An electron around a charged core in a spherical shell with a Robin wall: local-energy bounds

In effective atomic units, H = −½∇² − 0.5/r⁴ − 2/r acts in the 3D continuum region 1 < r < 2, with ∂ψ/∂r = ½ψ at r = 1 and ψ = 0 at r = 2. The core's polarizability is 1. Bound E, the lowest level with ℓ = 0, from both sides. Levels are counted within that sector.

Bounds, including intermediate ones, are rounded outwards (lower ones down, upper ones up). Gaps and shortfalls come from the printed numbers.

Since −0.5/r⁴ − 2/r ≥ −2.5, and the lowest level without it is at least 2.364, E ≥ −0.1360.

Put r = 1 + x and write the radial function as f(x)/r. On 0 < x < 1,
  Hf = [−(1 + 4x + 6x² + 4x³ + x⁴)f″ − (5 + 12x + 12x² + 4x³)f]/(2 + 8x + 12x² + 8x³ + 2x⁴).
The boundary conditions are f′(0) = (3/2)f(0) and f(1) = 0. If f > 0 inside, E lies between the extremes of the local energy e = Hf/f (Barta). For e to stay finite, f needs f″(1) = 0.

Degree 3 allows:
  f = (1 − x)(4 + 10x − 5x²) = 4 + 6x − 15x² + 5x³,
  f′ = 6 − 30x + 15x²,
  f″ = −30 + 30x,
  (2 + 8x + 12x² + 8x³ + 2x⁴)·Hf = 10 + 12x + 15x² + 7x³ + 6x⁴ − 30x⁵ − 20x⁶,
  e = (10 + 22x + 37x² + 44x³ + 50x⁴ + 20x⁵)/(8 + 52x + 118x² + 112x³ + 28x⁴ − 20x⁵ − 10x⁶).
Expand both polynomials in x^j(1 − x)^(6 − j):
j | numerator | denominator | ratio
0 | 10 | 8 | 1.250
1 | 82 | 100 | 0.820
2 | 297 | 498 | 0.596
3 | 612 | 1264 | 0.484
4 | 774 | 1712 | 0.452
5 | 570 | 1152 | 0.495
6 | 183 | 288 | 0.635
The denominators are positive, so f has no other zero and e is a weighted mean of the ratios. Rows 4 and 0 prove 0.452 ≤ E ≤ 1.250.

Degree 6 does better:
  f = (1 − x)(34 + 85x − 22x² − 29x³ + 14x⁴ − 2x⁵) = 34 + 51x − 107x² − 7x³ + 43x⁴ − 16x⁵ + 2x⁶,
  f′ = 51 − 214x − 21x² + 172x³ − 80x⁴ + 12x⁵,
  f″ = −214 − 42x + 516x² − 320x³ + 60x⁴,
  (2 + 8x + 12x² + 8x³ + 2x⁴)·Hf = 44 + 235x + 451x² − 65x³ − 545x⁴ − 266x⁵ + 98x⁶ + 76x⁷ − 20x⁸ − 8x⁹,
  e = (44 + 279x + 730x² + 665x³ + 120x⁴ − 146x⁵ − 48x⁶ + 28x⁷ + 8x⁸)/(68 + 442x + 1044x² + 1058x³ + 280x⁴ − 246x⁵ − 124x⁶ + 30x⁷ + 12x⁸ − 4x⁹).
Expand both polynomials in x^j(1 − x)^(9 − j):
j | numerator | denominator | ratio
0 | 44 | 68 | 0.6471
1 | 675 | 1054 | 0.6404
2 | 4546 | 7028 | 0.6468
3 | 17283 | 26454 | 0.6533
4 | 40608 | 61872 | 0.6563
5 | 61053 | 93072 | 0.6560
6 | 58738 | 89856 | 0.6537
7 | 34909 | 53600 | 0.6513
8 | 11664 | 17920 | 0.6509
9 | 1680 | 2560 | 0.6563
Rows 1 and 4, rounded outwards, prove 0.6404 ≤ E ≤ 0.6564. Subdivision sharpens that to 0.6447 ≤ E ≤ 0.6563, with e least near x = 0.05.

The next level in the sector is Δ ≈ 10.3 higher. Polynomials fitted to flatten e about a numerical solution's energy, checked exactly, give:
degree | lower | upper | gap/Δ | seconds
5 | 0.637 | 0.669 | 0.0031 | 0.007
7 | 0.6502 | 0.6520 | 1.7e-4 | 0.01
9 | 0.65101 | 0.65115 | 1.4e-5 | 0.02
11 | 0.6510755 | 0.6510828 | 7.1e-7 | 0.02

At E ≈ 0.6511 the eigenfunction's series begins 1 + 1.5x − 3.15x² − 0.242x³ + 1.49x⁴ − 1.03x⁵, and f/34 begins 1 + 1.5x − 3.15x² − 0.206x³ + 1.26x⁴ − 0.471x⁵. The printed f of degree 6 has ⟨r⟩ ≈ 1.339, against 1.339 for the eigenfunction (both uncertified). Its bounds are 0.0011 Δ apart, while its mean energy is only 6.8e-8 Δ above E (from unrounded values). The comparison bound falls short of the best upper bound by 0.076 Δ (potential's minimum).

Local-energy bounds on the same level with ∂ψ/∂r = −σψ at r = 2:
σ | lower | upper
0 | −1.294 | −1.293
0.5 | −0.947 | −0.946
5 | 0.108 | 0.109
∞ (ψ = 0) | 0.651 | 0.652
The level crosses zero between σ = 0.5 and 5.